Five s and d bosons between the U(5), O(6) and SU(3) limits: the lowest L = 0 level

In the interacting boson model of a nucleus, five bosons occupy one s and five d states. With n_d the number of d bosons, d̃_m = (−1)^m d_(−m) and T_k = [d† × d̃] coupled to rank k,
H = 20 n_d − Q·Q − 2 T₃·T₃, Q = d†s + s†d̃ − 0.6 (√7/2) T₂,
in units of the quadrupole strength. Bound E, the lowest energy with angular momentum L = 0.

After allowing for any numerical error, bounds are rounded outwards (lower ones down, upper ones up), and gaps come from the printed numbers. In the pair matrices, diagonal elements are rounded down, and the others away from zero.

Q = 0.4 Q′ + 0.6 Q″ mixes generators of O(6) and SU(3), so Q·Q = 0.4 Q′·Q′ + 0.6 Q″·Q″ − 0.42 T₂·T₂. In the labels σ of O(6) and τ of O(5), Q′·Q′ = σ(σ + 4) − τ(τ + 3), while Q″·Q″ = C/2 − 3L(L + 1)/8 with the SU(3) Casimir C = λ² + μ² + λμ + 3λ + 3μ, and T₂·T₂ = [4n_d(n_d + 5) − 4τ(τ + 3) + L(L + 1)]/14. Also T₃·T₃ = τ(τ + 3)/2 − L(L + 1)/10. So at L = 0, H = f − 0.4 σ(σ + 4) − 0.3 C, with f = 20.6 n_d + 0.12 n_d² − 0.72 τ(τ + 3), and E is at least the sum of the parts' minima. This L allows τ = 0, 3 with n_d = τ, τ + 2, …, and f is least at n_d = 0, τ = 0. With σ ≤ 5 and C ≤ 10·13 (at λ = 10, μ = 0), E ≥ 0 − 18 − 39 ≥ −57.00. The first two parts both conserve τ, and together are tridiagonal in n_d, since σ(σ + 4) = 5·9 − P†P with P = d̃·d̃ − s². At τ = 0 the diagonal is (−10, 30.08, 77.52) and the off-diagonal −0.4·(√200, √168), with no eigenvalue below −10.79. Next, τ = 3 has none below 32.58. So E ≥ −10.79 − 39 ≥ −49.79.

H is also a sum over 10 pairs, once one-body terms are shared among 4 partners. On the pair states (s², d²) of spin 0, (sd, d²) of spin 2 and d² of spin 4, the pair Hamiltonian, rounded so that its lowest eigenvalues can only fall, is [−2.5, −4.4722; −4.4722, 12.125], [0.6425, 2.245; 2.245, 4.855] and 7.025, with lowest eigenvalues ≥ −3.7592, −0.3297 and 7.025. So E ≥ 10·(−3.7592) ≥ −37.60. Fixing ⟨L·L⟩ = 0 gives −33.36. That optimum is no state, since its unrounded moments give ⟨T₃·T₃⟩ ≈ −0.45.

Squares of one-body operators can't be negative, so they can be subtracted from H first, as can any multiple of L·L, which vanishes in this sector. The best choice, rounded, is O₁†·O₁ + 0.836 L·L, with O₁ = −0.27 d†s + 1.25 s†d̃ + 0.26 (√7/2) T₂. The pair matrices become [−2.6823, −2.9628; −2.9628, 18.572], [−2.7583, 1.7684; 1.7684, 6.5733] and −3.079, with lowest eigenvalues ≥ −3.0876, −3.0822 and −3.079. So E ≥ 10·(−3.0876) ≥ −30.88. Unrounded, the bound is −30.87. Reoptimized, it falls to −32.15 without the squares of rank 2, while any other one kind can be left out to these digits.

The lowest L = 0 states of the three symmetry limits, and diagonalization (30 states), give upper bounds. The relaxations' moments are uncertified.
source | bound on E | ⟨n_d⟩ | ⟨n_d²⟩ | ⟨Q·Q⟩ | ⟨T₃·T₃⟩
U(5) vibrator | ≤ −24.99 | 0 | 0 | 25.00 | 0
O(6) γ-soft rotor | ≤ −13.94 | 1.67 | 4.33 | 47.28 | 0.00
SU(3) rotor | ≤ 3.00 | 2.96 | 10.16 | 51.18 | 2.54
diagonalization | ≤ −30.73 | 0.32 | 0.69 | 36.96 | 0.07
with squares (30 ms) | ≥ −30.87 | 0.33 | 0.76 | 37.43 | 0.06
pairs and L·L (20 ms) | ≥ −33.36 | 0.30 | 1.49 | 40.22 | −0.45
So −30.87 ≤ E ≤ −30.73, with the lower bound from the unrounded squares, which aren't printed. Relative to the quadrupole energy 36.96, the gaps are 71% for the separate Casimirs, 52% for the tridiagonal bound, 7.1% for pairs with ⟨L·L⟩ fixed and 0.38% with squares.

Two lower bounds and the upper bound, for even L up to 8:
L | tridiagonal | with squares | E ≤
0 | −49.79 | −30.87 | −30.73
2 | −32.24 | −25.81 | −18.32
4 | −11.39 | −13.85 | −2.06
6 | 12.69 | 6.20 | 18.15
8 | 39.92 | 34.45 | 42.25
E(2) − E(0) lies between 4.92 and 12.55, and the ratio [E(4) − E(0)]/[E(2) − E(0)] between 1.55 and 5.83.